Ground-state phase diagram of the Ising model on the simple cubic lattice

The infinite simple cubic lattice consists of the integer points (x, y, z), with metric R² = x² + y² + z². Each site has a spin σ = ±1, and H = Σ J σᵢσⱼ + Σ Y σᵢσⱼσₖσₗ, counting each pair once, with couplings labelled by symmetry class. Y acts on every image of the square (0,0,0), (1,0,0), (0,1,0), (1,1,0) (3 per site).

class | R² | example | pairs per site
1 | 1 | (0,0,0) to (1,0,0) | 3

Bound the ground-state energy per site, E₀, for all real J₁ and Y.

With spatial averages C = ⟨σᵢσⱼ⟩ and U = ⟨σᵢσⱼσₖσₗ⟩, the energy per site is E = 3J₁C₁ + 3YU. An inequality that holds in every state of a small cluster can be averaged over all the cluster's symmetry images. That makes it a linear constraint on these moments in any configuration, periodic or not. Below, a, b, c, … are the values on a cluster's sites, in order, and brackets give the classes of their pairs.

On the square a (0,0,0), b (1,0,0), c (0,1,0), d (1,1,0), add these lines, whose means follow the arrows:
  −(ab + ac + bd + cd) → −4C₁
  2abcd → 2U
Over 2⁴ states the least sum is −2, so L₁ = 1 − 2C₁ + U ≥ 0.
On the sites of L₁, add:
  ab + ac + bd + cd → 4C₁
  2abcd → 2U
Over 2⁴ states the least sum is −2, so L₂ = 1 + 2C₁ + U ≥ 0.

These, with the obvious 1 − U ≥ 0, enclose a polygon with 3 vertices. As E is linear, its least value at a vertex bounds E₀ from below.

vertex | k with Lₖ = 0 | C₁ | U | E
I | 1 | 1 | 1 | 3J₁ + 3Y
II | 2 | −1 | 1 | 3Y − 3J₁
III | 1, 2 | 0 | −1 | −3Y

Periodic structures realize these:
I: σ = +1 everywhere.
II: σ = −1 only where x + y + z ≡ 0 mod 2 (2-site cell, rock-salt order).
III: σ = −1 only at (0,0,0), with periods (1,1,1), (1,−1,1), (−1,1,1) (4-site cell).

As all 3 are realized, the bound is always exact. A realized vertex is a ground state wherever no adjacent vertex (in brackets) is lower:
I: J₁ ≤ 0 (II), J₁ + 2Y ≤ 0 (III).
II: J₁ ≥ 0 (I), J₁ ≥ 2Y (III).
III: J₁ + 2Y ≥ 0 (I), 2Y ≥ J₁ (II).

The last table starts from the box in which each moment has its own range, and admits the Lₖ by cluster size. It counts the region's vertices and those that a structure realizes. The searches whose results were kept took 0.7 s.

inequalities | vertices | realized | relative area
none | 4 | 2 | 2.00
up to 4 sites | 3 | 3 | 1.00